Ising model on the checkerboard lattice, with J₁, J₂, J₂′, J₃, J₄ and J₅

The infinite checkerboard lattice consists of the integer points (x, y) with x + y odd, with metric R² = x² + y². Only symmetries that also keep the grid of points with x and y both even count. Each site has a spin σ = ±1, and H = Σ J σᵢσⱼ, counting each pair once, with couplings labelled by symmetry class.

class | R² | example | pairs per site
1 | 2 | (1,0) to (0,1) | 2
2 | 4 | (−1,0) to (1,0) | 1
2′ | 4 | (0,1) to (2,1) | 1
3 | 8 | (−1,0) to (1,2) | 2
4 | 10 | (3,0) to (0,1) | 4
5 | 16 | (−3,0) to (1,0) | 1

Bound the ground-state energy per site, E₀, for (J₁, J₂, J₂′, J₃, J₄, J₅) = (−5, −2, −2, 2, 1, −1), (−4, 1, −1, 1, 1, 1), (8, 5, 6, 8, 4, 7) and (3, 2, 2, −2, −1, 1).

With spatial averages C = ⟨σᵢσⱼ⟩, the energy per site is E = 2J₁C₁ + J₂C₂ + J₂′C₂′ + 2J₃C₃ + 4J₄C₄ + J₅C₅. An inequality that holds in every state of a small cluster can be averaged over all the cluster's symmetry images. That makes it a linear constraint on these moments in any configuration, periodic or not. Below, a, b, c, … are the values on a cluster's sites, in order, and brackets give the classes of their pairs. Each step adds a constraint that the last optimum violates, and minimizes E again. The steps were picked from a wider search, with the final certificate known.

For (−5, −2, −2, 2, 1, −1), E = −10C₁ − 2C₂ − 2C₂′ + 4C₃ + 4C₄ − C₅. Term by term, E ≥ −23 at the moments (C₁, C₂, C₂′, C₃, C₄, C₅) = (1, 1, 1, −1, −1, 1).
On the straight row a (0,−1), b (1,0), c (2,1) [ab, bc in class 1; ac in 3], ⟨(a−b+c)²⟩ = 3 − 4C₁ + 2C₃ ≥ 1, as the sum is odd, so L₁ = 1 − 2C₁ + C₃ ≥ 0. It was −2 at the last optimum; now linear programming gives E ≥ −15 at (1, 1, 1, 1, −1, 1).
On the triangle a (1,0), b (3,0), c (0,1) [ac in 1; ab in 2; bc in 4], (b+c−a)² ≥ 1 gives L₂ = 1 − C₁ − C₂ + C₄ ≥ 0. It was −2; now E ≥ −11 at (1, −1, 1, 1, −1, 1).
On (1,0), (−2,1), (0,1) [ac in 1; bc in 2′; ab in 4], (a+b−c)² ≥ 1 gives L₃ = 1 − C₁ − C₂′ + C₄ ≥ 0. It was −2; now E ≥ −9 at (0, 1, 1, −1, 0, 1).
On (−1,0), (1,0), (1,2) [ab in 2; bc in 2′; ac in 3], (a−b+c)² ≥ 1 gives L₄ = 1 − C₂ − C₂′ + C₃ ≥ 0. It was −2, but (0, 0, 0, −1, −1, 1) still reaches −9.
On (−3,0), (1,0), (0,1) [bc in 1; ac in 4; ab in 5], (a−b+c)² ≥ 1 gives L₅ = 1 − C₁ + C₄ − C₅ ≥ 0. It was −1; now E ≥ −8 at (0, 0, 0, −1, −1, 0).
On (0,−1), (3,0), (1,2) [bc in 3; ab, ac in 4], (a+b+c)² ≥ 1 gives L₆ = 1 + C₃ + 2C₄ ≥ 0. It was −2; now E ≥ −23/3 at (1/3, 1/3, 1/3, −1/3, −1/3, 1/3).
The certificate is E + 23/3 = (19/6)L₁ + (4/3)L₂ + (4/3)L₃ + (2/3)L₄ + L₅ + (1/6)L₆, in which no term is negative. From above, a search of periodic cells suggests σ = −1 only where y ≡ 0, 1, 5 mod 6 (6-site cell). Per cell 4 of 12, 2 of 6, 2 of 6, 8 of 12, 16 of 24 and 2 of 6 pairs are antiparallel, which matches the optimum, so E₀ = −23/3.
Relative to the ordering energy (a uniformly random configuration’s energy minus this one’s), 23/3, the gap went 200%, 96%, 43%, 17%, 17%, 4.3%, 0, and dropping one constraint reopens it to 83% (L₁), 17% (L₂), 17% (L₃), 17% (L₄), 8.7% (L₅) or 4.3% (L₆). For general couplings the multipliers are (J₂ + J₂′ + 4J₃ + J₅ − 4J₁ − 4J₄)/6 on L₁, (J₂′ + 2J₄ + J₅ − J₁ − 2J₂ − 2J₃)/3 on L₂, (J₂ + 2J₄ + J₅ − J₁ − 2J₂′ − 2J₃)/3 on L₃, (J₁ − J₂ − J₂′ + 2J₃ − 2J₄ − J₅)/3 on L₄, −J₅ on L₅ and (2J₁ + J₂ + J₂′ + 4J₃ + 8J₄ + J₅)/6 on L₆. Varying J₃ alone, the proof holds for 7/4 ≤ J₃ ≤ 4. Below 7/4 the structure is beaten by σ = +1 everywhere, with moments (1, 1, 1, 1, 1, 1). Above 4 it is beaten by σ = −1 only at (1,0), (3,0), (0,1), (0,3), with periods (4,0), (0,4) (8-site 2×2 cell), with moments (0, 1, −1, −1, 0, 1).

For (−4, 1, −1, 1, 1, 1), E = −8C₁ + C₂ − C₂′ + 2C₃ + 4C₄ + C₅. With L₁ to L₆, E ≥ −11 at (1, −1, −1, 1, −1, −1).
On (1,0), (0,1), (2,1) [ab, ac in 1; bc in 2′], (b+c−a)² ≥ 1 gives L₇ = 1 − 2C₁ + C₂′ ≥ 0. It was −2; now E ≥ −8 at (1/2, −1, 0, 0, −1/2, −1).
On (−1,0), (1,0), (3,0) [ab, bc in 2; ac in 5], (a+b+c)² ≥ 1 gives L₈ = 1 + 2C₂ + C₅ ≥ 0. It was −2; now E ≥ −7 at (1/2, 0, 0, 0, −1/2, −1).
The certificate is E + 7 = (5/4)L₁ + (5/2)L₃ + (3/4)L₆ + (3/2)L₇ + (1/2)L₈ + (1/2)(1 + C₅). Take σ = −1 only where x − y ≡ 1, 3 mod 8 (8-site cell). Per cell 4 of 16, 4 of 8, 4 of 8, 8 of 16, 24 of 32 and 8 of 8 pairs are antiparallel, which matches the optimum, so E₀ = −7.
Relative to the ordering energy, 7, the gap went 57%, 14%, 0, and dropping one constraint reopens it to 19% (L₁), 29% (L₃), 9.5% (L₆), 9.5% (L₇) or 14% (L₈). The simpler choice of σ = −1 only where y ≡ 0, 1, 5 mod 6 (6-site cell) has moments (1/3, 1/3, 1/3, −1/3, −1/3, 1/3), so the certificate's nonzero terms are L₇ = 2/3, L₈ = 2 and 1 + C₅ = 4/3, and it lies (3/2)·(2/3) + (1/2)·2 + (1/2)·(4/3) = 8/3 above the lower bound.

For (8, 5, 6, 8, 4, 7), E = 16C₁ + 5C₂ + 6C₂′ + 16C₃ + 16C₄ + 7C₅. With L₁ to L₈, E ≥ −45 at (−1, 0, −1, −1, 0, −1).
On the sites of L₇, (a+b+c)² ≥ 1 gives L₉ = 1 + 2C₁ + C₂′ ≥ 0. It was −2; now E ≥ −31 at (−1/2, 0, 0, −1, 0, −1).
On (−1,0), (3,0), (1,2) [ac, bc in 3; ab in 5], (a+b+c)² ≥ 1 gives L₁₀ = 1 + 2C₃ + C₅ ≥ 0. It was −2; now E ≥ −25 at (−1, 0, 1, 0, −1/2, −1).
On (−1,0), (1,0), (0,1) [ac, bc in 1; ab in 2], (a+b+c)² ≥ 1 gives L₁₁ = 1 + 2C₁ + C₂ ≥ 0. It was −1; now E ≥ −23 at (−1/2, 0, 0, 0, −1/2, −1).
On the sites of L₅, (a+b+c)² ≥ 1 gives L₁₂ = 1 + C₁ + C₄ + C₅ ≥ 0. It was −1; now E ≥ −22 at (−1/3, −1/3, −1/3, −1/3, −1/3, −1/3).
On a (1,−2), b (−1,0), c (3,0), d (0,1), e (2,1) [bd, ce in 1; de in 2′; ab, ac in 3; ad, ae, be, cd in 4; bc in 5], ⟨(a+b+c+d+e)²⟩ = 5 + 4C₁ + 2C₂′ + 4C₃ + 8C₄ + 2C₅ ≥ 1, so L₁₃ = 2 + 2C₁ + C₂′ + 2C₃ + 4C₄ + C₅ ≥ 0. It was −4/3; now E ≥ −20 at (0, −1, −1, −1, 0, 1).
On the centred square a (0,−1), b (2,−1), c (1,0), d (0,1), e (2,1) [ac, bc, cd, ce in 1; ad, be in 2; ab, de in 2′; ae, bd in 3], ⟨(a+b−c+d+e)²⟩ = 5 − 8C₁ + 4C₂ + 4C₂′ + 4C₃ ≥ 1, so L₁₄ = 1 − 2C₁ + C₂ + C₂′ + C₃ ≥ 0. It was −2; now E ≥ −18 at (−1/3, −1/3, −1/3, −1, 0, 1).
On a (0,−1), b (−1,0), c (1,0), d (3,0), e (0,1), f (2,1), g (1,2) [ab, ac, be, ce, cf, df, eg, fg in 1; ae, bc, cd in 2; cg, ef in 2′; af, bg, dg in 3; ad, ag, bf, de in 4; bd in 5], ⟨(a+b+c+d+e+f+g)²⟩ = 7 + 16C₁ + 6C₂ + 4C₂′ + 6C₃ + 8C₄ + 2C₅ ≥ 1, so L₁₅ = 3 + 8C₁ + 3C₂ + 2C₂′ + 3C₃ + 4C₄ + C₅ ≥ 0. It was −10/3; now E ≥ −13 at (−1/8, 1/2, −3/4, −1, 0, 1).
The certificate is E + 13 = 3L₁₀ + (5/2)L₁₃ + (1/2)L₁₄ + (3/2)L₁₅. Take σ = −1 only at (3,−2), (5,−2), (0,−1), (4,−1), (−1,0), (1,0), (0,1), (4,1), (3,2), (5,2), (−2,3), (2,3), (−1,4), (1,4), (−2,5), (2,5), with periods (8,0), (0,8) (32-site 4×4 cell). Per cell 32 of 64, 16 of 32, 32 of 32, 32 of 64, 64 of 128 and 32 of 32 pairs are antiparallel, and the moments are (0, 0, −1, 0, 0, −1), so E₀ = −13.
Relative to the ordering energy, 13, the gap went 246%, 138%, 92%, 77%, 69%, 54%, 38%, 0, and dropping one constraint reopens it to 46% (L₁₀), 29% (L₁₃), 3.8% (L₁₄) or 38% (L₁₅). The simpler choice of σ = −1 only where 2x − y ≡ 0, 1, 4, 7, 9 mod 10 (10-site √5×√5 cell) has moments (0, 1/5, −3/5, −1/5, −1/10, −3/5), so the certificate's nonzero terms are L₁₄ = 2/5 and L₁₅ = 4/5, and it lies (1/2)·(2/5) + (3/2)·(4/5) = 7/5 above the lower bound.

For (3, 2, 2, −2, −1, 1), E = 6C₁ + 2C₂ + 2C₂′ − 4C₃ − 4C₄ + C₅. With L₁ to L₁₅, E ≥ −12 at (−1/2, 0, 0, 1, 1, −1).
On (−2,−1), (1,0), (0,1) [bc in 1; ac in 3; ab in 4], (b+c−a)² ≥ 1 gives L₁₆ = 1 + C₁ − C₃ − C₄ ≥ 0. It was −3/2; now E ≥ −7 at (0, −1, −1, 1, 0, 1).
The certificate is E + 7 = L₈ + L₉ + 4L₁₆ + (1 + C₂′). Take σ = −1 only where x − y ≡ 1 mod 4 (4-site √2×√2 cell). Per cell 4 of 8, 4 of 4, 4 of 4, 0 of 8, 8 of 16 and 0 of 4 pairs are antiparallel, which matches the optimum, so E₀ = −7.
Relative to the ordering energy, 7, the gap went 71%, 0, and dropping one constraint reopens it to 29% (L₈), 9.5% (L₉) or 71% (L₁₆). For general couplings the multipliers are J₂/2 on L₈, J₁ + 2J₄ on L₉, −4J₄ on L₁₆, J₂′ − J₁ − 2J₄ on (1 + C₂′), 4J₄ − 2J₃ on (1 − C₃) and (J₂ − 2J₅)/2 on (1 − C₅). Varying J₂′ alone, the proof holds for J₂′ ≥ 1. Below 1 the structure is beaten by σ = −1 only where 3x + y ≡ 1, 3 mod 8 (8-site cell), with moments (−1/2, 0, 0, 0, 1/2, −1).

The searches whose results were kept took 0.05 s, with candidate clusters and inequalities already listed.